A quantum Hall bilayer at total filling 1 of the n = 1 Landau level, with bare Coulomb repulsion

Spin-polarized electrons, half in each of two infinite planes, are confined to the n = 1 Landau level, at total filling ν = 1, with no tunnelling. Lengths are in magnetic lengths ℓ, and energies in e²/ℓ. The pair potential is v(r) = 1/r, with transform v̂(k) = 2π/k. The level's form factor is F = 1 − (1/2)x, with x = k². Between the layers it is v_o = v(√(r² + d²)), for separations d = 0.2, 0.8 and 1.5. We bound ε, the least interaction energy per particle less the uniform mean field, in this projected model.

Bounds are rounded outwards: lower ones and their terms down, and upper ones (the trial states' energies) up. Gaps and percentages come from the printed numbers.

A particle has on average aₘ ≥ 0 partners of relative angular momentum m in its own layer, and bₘ ≥ 0 in the other. The guiding centres Rⱼ have three nonnegative structure factors s = ⟨|Σⱼσⱼ exp(ik·Rⱼ)|²⟩/N, averaged over angles. In s₊, σ = 1 and the mean density's peak is removed; in s₋, σ = ±1 by layer; and in sₓ, σ flips the layer. With [f] = ∫s f exp(−x/2) dx, x = k² and Laguerre's Lₘ(x),

aₘ = 1 − 2(−1)ᵐ + ([Lₘ]₊ + [Lₘ]₋)/2, bₘ = 1 + ([Lₘ]₊ − [Lₘ]₋)/2, [Lₘ]ₓ = (−1)ᵐ(2 − bₘ).

The last relation holds because swapping a pair's labels is, by the statistics, swapping its positions. Likewise aₘ = 0 for even m. With U_± = F²(v̂ ± v̂_o)/(8π), ε = ε₀ + ([U₊]₊ + [U₋]₋)/2, where ε₀ = −½∫(U₊ + U₋) exp(−x/2) dx = −0.469993, rounded down. Since s ≥ 0, any W ≤ U has [W] ≤ [U], and any Y ≥ 0 has [Y] ≥ 0. A certificate is a W whose moment the constraints bound from below. Interval arithmetic proves each inequality for all x > 0.

d = 0.2.
W₊ = 0.0197L₀ + 0.0197L₂ + 0.0007L₃ = 0.0401 − 0.0415x + 0.0218x²/2 − 0.0007x³/6 ≤ U₊
W₋ = 0.0195L₀ + 0.0195L₂ + 0.0007L₃ = 0.0397 − 0.0411x + 0.0216x²/2 − 0.0007x³/6 ≤ U₋

x | 0.5 | 1 | 2.6 | 4 | 7 | 11.1 | 15
U₊ | 0.3715 | 0.1137 | 0.0241 | 0.2088 | 0.9385 | 2.351 | 3.984
W₊ | 0.0221 | 0.0094 | 0.0038 | 0.0410 | 0.2437 | 0.7629 | 1.476
U₋ | 0.0262 | 0.0113 | 0.0038 | 0.0412 | 0.2427 | 0.7556 | 1.470
W₋ | 0.0218 | 0.0093 | 0.0038 | 0.0406 | 0.2412 | 0.7546 | 1.459

So [W₊]₊ + [W₋]₋ = 0.154 − 0.0802ν + 0.0002b₀ + 0.0002b₂ + 0.0014a₃, and ε ≥ −0.469993 + 0.036900 = −0.433093.

d = 0.8.
W₊ = 0.0425L₀ + 0.042L₂ + 0.004L₃ = 0.0885 − 0.096x + 0.054x²/2 − 0.004x³/6 ≤ U₊
W₋ = W₊ ≤ U₋

x | 0.5 | 1 | 2.3 | 4 | 7 | 10.4 | 15
U₊ | 0.3118 | 0.0906 | 0.0048 | 0.1502 | 0.6617 | 1.471 | 2.850
W₊ | 0.0472 | 0.0188 | 0.0024 | 0.0938 | 0.5108 | 1.261 | 2.474
U₋ | 0.0859 | 0.0344 | 0.0026 | 0.0998 | 0.5194 | 1.264 | 2.604

So [W₊]₊ + [W₋]₋ = 0.322 − 0.177ν + 0.008a₃, and ε ≥ −0.47000 + 0.07250 = −0.39750.

d = 1.5.
W₊ = 0.046L₀ + 0.046L₂ + 0.005L₃ = 0.097 − 0.107x + 0.061x²/2 − 0.005x³/6 ≤ U₊
W₋ = 0.047L₀ + 0.046L₂ + 0.005L₃ = 0.098 − 0.107x + 0.061x²/2 − 0.005x³/6 ≤ U₋
Y = 0.001L₀ ≥ 0

x | 0.5 | 1 | 2.2 | 4 | 7 | 10.2 | 15
U₊ | 0.2677 | 0.0764 | 0.0019 | 0.1312 | 0.6017 | 1.327 | 2.735
W₊ | 0.0510 | 0.0197 | 0.0003 | 0.1037 | 0.5567 | 1.294 | 2.542
U₋ | 0.1300 | 0.0486 | 0.0015 | 0.1188 | 0.5794 | 1.305 | 2.719
W₋ | 0.0520 | 0.0207 | 0.0013 | 0.1047 | 0.5577 | 1.295 | 2.543
Y | 0.0010 | 0.0010 | 0.0010 | 0.0010 | 0.0010 | 0.0010 | 0.0010

So [W₊]₊ + [W₋]₋ − [Y]ₓ = 0.348 − 0.194ν + 0.01a₃, and ε ≥ −0.47000 + 0.07700 = −0.39300.

Upper bounds come from Hartree–Fock states. In a coherent one every electron is in the layers' even superposition, and in a staggered one each layer has its own shifted copy of the pattern.

State | d = 0.2 | d = 0.8 | d = 1.5
coherent uniform occupation | −0.42922 | −0.3673 | −0.3353
staggered stripes | −0.39760 (period 15.1) | −0.3525 (period 5.9) | −0.3498 (period 5.3)
staggered triangular Wigner crystal | −0.34883 | −0.3457 | −0.3447
staggered square Wigner crystal | −0.35018 | −0.3477 | −0.3467
staggered square crystal of 2-particle bubbles | −0.35574 | −0.3540 | −0.3533

Optimized lower bounds follow, first from the pair constraints up to a given m, and last with one group of them left out.

Constraints | d = 0.2 | d = 0.8 | d = 1.5 | Time
s ≥ 0 alone | −0.47000 | −0.4700 | −0.4700 | –
m ≤ 1 | −0.47000 | −0.4700 | −0.4700 | 0.2 s
m ≤ 3 | −0.43301 | −0.3972 | −0.3913 | 0.3 s
m ≤ 5 | −0.43288 | −0.3969 | −0.3912 | 0.2 s
m ≤ 7 | −0.43245 | −0.3952 | −0.3908 | 0.3 s
m ≤ 11 | −0.43238 | −0.3951 | −0.3905 | 0.5 s
m ≤ 15 | −0.43238 | −0.3950 | −0.3902 | 0.7 s
m ≤ 19 | −0.43238 | −0.3950 | −0.3901 | 1 s
m ≤ 19 without the statistics' zeros | −0.43238 | −0.3959 | −0.3909 | –
m ≤ 18 without aₘ ≥ 0 | −0.43238 | −0.3951 | −0.3909 | –
m ≤ 19 without bₘ ≥ 0 | −0.43238 | −0.3954 | −0.3903 | –
m ≤ 19 without sₓ ≥ 0 | −0.43262 | −0.3952 | −0.3901 | –

With gaps relative to the best trial energy:
At d = 0.2, −0.43238 ≤ ε ≤ −0.42922 (0.74%).
At d = 0.8, −0.3950 ≤ ε ≤ −0.3673 (7.5%).
At d = 1.5, −0.3901 ≤ ε ≤ −0.3533 (10%), so the coherent uniform state (Halperin's 111) isn't the ground state.

The first amplitudes at the relaxations' optima are uncertified, and 0 means under 0.0005.

m | 0 | 1 | 2 | 3 | 4 | 5 | 6 | 7
pseudopotential Vₘ in a layer | 0.609 | 0.415 | 0.450 | 0.315 | 0.264 | 0.232 | 0.210 | 0.194
d = 0.2, Vₘ across | 0.563 | 0.411 | 0.408 | 0.312 | 0.263 | 0.232 | 0.210 | 0.193
d = 0.2, aₘ | 0 | 1.73 | 0 | 0.11 | 0 | 3.15 | 0 | 3.55
d = 0.2, bₘ | 0 | 2.27 | 0 | 3.89 | 0 | 0.85 | 0 | 0.45
d = 0.8, Vₘ across | 0.456 | 0.372 | 0.335 | 0.287 | 0.251 | 0.225 | 0.205 | 0.190
d = 0.8, aₘ | 0 | 1.57 | 0 | 0 | 0 | 4.42 | 0 | 2.64
d = 0.8, bₘ | 0.29 | 2.08 | 0 | 3.34 | 0.50 | 0 | 0 | 1.00
d = 1.5, Vₘ across | 0.369 | 0.320 | 0.286 | 0.256 | 0.231 | 0.212 | 0.196 | 0.183
d = 1.5, aₘ | 0 | 1.49 | 0 | 0 | 0 | 5.06 | 0 | 1.71
d = 1.5, bₘ | 0.62 | 1.76 | 0 | 2.71 | 0.81 | 0 | 0 | 1.95